Moment hierarchy for the spin-1/2 XY model on the J₁–J₂–J₃ square lattice, J = (1, 0.6, 0.5)

Spins 1/2 with Pauli matrices X, Y, Z sit on the infinite J₁–J₂–J₃ square lattice. Its 2D cell has one site (A), and A(1,0) is A shifted by (1,0) cells. Each cell's six bonds form three symmetry classes:
class 1, J₁ = 1: A–A(1,0), A–A(0,1) (first neighbours, making a connected net)
class 2, J₂ = 0.6: A–A(1,1), A–A(1,−1) (second neighbours, making separate nets)
class 3, J₃ = 0.5: A–A(2,0), A–A(0,2) (third neighbours, making separate nets)
H = Σ J (XᵢXⱼ + YᵢYⱼ) counts each bond once. Bound the ground-state energy per site, e.

Bounds and proved ranges are rounded outwards (lower ends down, upper ends up). Gaps and percentages come from the printed numbers.

Let t₁, t₂, t₃ be the means of ⟨XX + YY⟩ over each class. Then e = 2t₁ + 1.2 t₂ + t₃. Averaged over spin rotations about z, a bond has ⟨XX⟩ = ⟨YY⟩ = t/2. One bond splits into blocks with ZZ = −1 and 1, with levels −2, 2, 0 in class 1; −1.2, 1.2, 0 in class 2; −1, 1, 0 in class 3. Term by term, e ≥ −2 × 2 − 2 × 1.2 − 2 × 1 = −8.4000.

Any state bounds e from above. These repeat a unit along the given cell vectors, perhaps with commuting or disjoint gates on top, so that interval arithmetic can evaluate them on the infinite lattice.
optimized unit | repeated by | e ≤
seven unentangled spins | (3,−4) (1,1) | −1.2865
seven spins with 42 commuting gates exp(−iθSᶻSᶻ), one a bond, in local axes | (3,−4) (1,1) | −1.3817
one 12-site cluster | (3,0) (0,4) | −1.3538
one 12-site cluster joined by three 4-site gates | (3,0) (0,4) | −1.3819

The matrix ⟨P†Q⟩ over any list of operators is positive semidefinite in every state. A ground state averaged over symmetries keeps its energy, so entries can be equated under translations and 8 point operations, and many vanish or coincide by spin symmetries and time reversal. Optimizing over the remaining entries, or moments, is a semidefinite program, whose dual certificate is verified in interval arithmetic. The list is centred on A, with 1 included, and reach is the sum of an operator's sites' distances from the centre, in bonds. For example, with A, A(1,0), A(1,1), A(2,0) as sites 0 to 3, the matrix's real part includes
P \ Q | X₀ | X₁ | X₂ | iZ₀Y₂ | iZ₀Y₃
X₀ | 1 | (1/2)t₁ | (1/2)t₂ | (1/2)t₂ | (1/2)t₃
X₁ | (1/2)t₁ | 1 | (1/2)t₁ | 0 | 0
X₂ | (1/2)t₂ | (1/2)t₁ | 1 | −⟨Z₀Z₂⟩ | 0
iZ₀Y₂ | (1/2)t₂ | 0 | −⟨Z₀Z₂⟩ | 1 | (1/2)t₂
iZ₀Y₃ | (1/2)t₃ | 0 | 0 | (1/2)t₂ | 1

rung | operators added (how many) | moments | e ≥ | relative gap to −1.3819 | uncertified t₁, t₂, t₃ | seconds
1 | X, Y, Z to reach 1 (39); H's own bond strings to reach 1 (24) | 16 | −2.0300 | 47% | −0.52, 0.01, −0.99 | <0.1
2 | X, Y, Z to reach 4 (435); H's own bond strings to reach 3 (228) | 519 | −1.9461 | 41% | −0.48, −0.11, −0.85 | 2
3 | other Pauli strings on bonds to reach 2 (294) | 943 | −1.6669 | 21% | −0.48, −0.002, −0.71 | 4
4 | X, Y, Z to reach 5 (663); H's own bond strings to reach 4 (356); other Pauli strings on bonds to reach 3 (798) | 2299 | −1.6576 | 20% | −0.48, 0.003, −0.71 | 30

Starting from rung 3's −1.6669, each group of operators is either dropped or extended by one shell, and the extensions' gains were used to choose rung 4:
operators | e ≥ if dropped | next reach (how many) | moments | e ≥ if extended
X, Y, Z | −1.9028 | 5 (663) | 1023 | −1.6603
H's own bond strings | −1.6704 | 4 (356) | 1229 | −1.6669
other Pauli strings on bonds | −1.9461 | 3 (798) | 1917 | −1.6610
Dropping other Pauli strings on bonds costs most, 0.2792 or 98% of that rung's gap. Of the extensions that were run, that of X, Y, Z gains most, 0.0066 or 2.3% of that rung's gap.

Rung 4 raises the −8.4000 found by hand to −1.6576, with a separate certificate that isn't printed. So −1.6576 ≤ e ≤ −1.3819, which is 0.0954 to 0.3711 below the unentangled state's −1.2865. Diagonalizing 16 sites with periods (3,2) (2,−4) gives an uncertified −1.4148. Minimizing and maximizing a mean under rung 3 and e ≤ −1.3819 bounds it too.
symmetry-averaged mean | rung 4, uncertified | best trial state | proved range
t₁ | −0.476 | −0.330 | −0.857 to −0.097
t₂ | 0.003 | −0.030 | −0.500 to 0.357
t₃ | −0.709 | −0.686 | −1.123 to 0.092
XX on A–A(2,1) (2 steps) | 0.163 | not run | −0.036 to 0.376
XX on A–A(2,2) (2 steps) | 0.220 | not run | −0.576 to 0.674
XX on A–A(3,2) (3 steps) | −0.273 | not run | −0.475 to 0.329
XX on A–A(4,1) (3 steps) | −0.057 | not run | not run
XX on A–A(4,3) (4 steps) | 0.102 | not run | not run

At other values of J₃, rung 3 and a state with commuting gates, its repeating unit and angles chosen afresh for each row, give these bounds, beside the rung's uncertified means:
J₃ | e ≥ | e ≤ | relative gap | t₁ | t₂ | t₃ | XX on A–A(2,1)
−0.1 | −1.6901 | −1.6008 | 5.6% | −0.21 | −0.91 | 0.89 | 0.03
0.1 | −1.4567 | −1.2548 | 16% | −0.59 | −0.26 | 0.14 | 0.22
0.3 | −1.4608 | −1.2003 | 22% | −0.64 | −0.05 | −0.22 | 0.21
0.7 | −1.9997 | −1.7547 | 14% | −0.34 | −0.02 | −0.92 | 0.13
0.9 | −2.3893 | −2.1344 | 12% | −0.28 | −0.01 | −1.01 | 0.11
1.3 | −3.2275 | −2.9458 | 9.6% | −0.22 | −0.01 | −1.07 | 0.09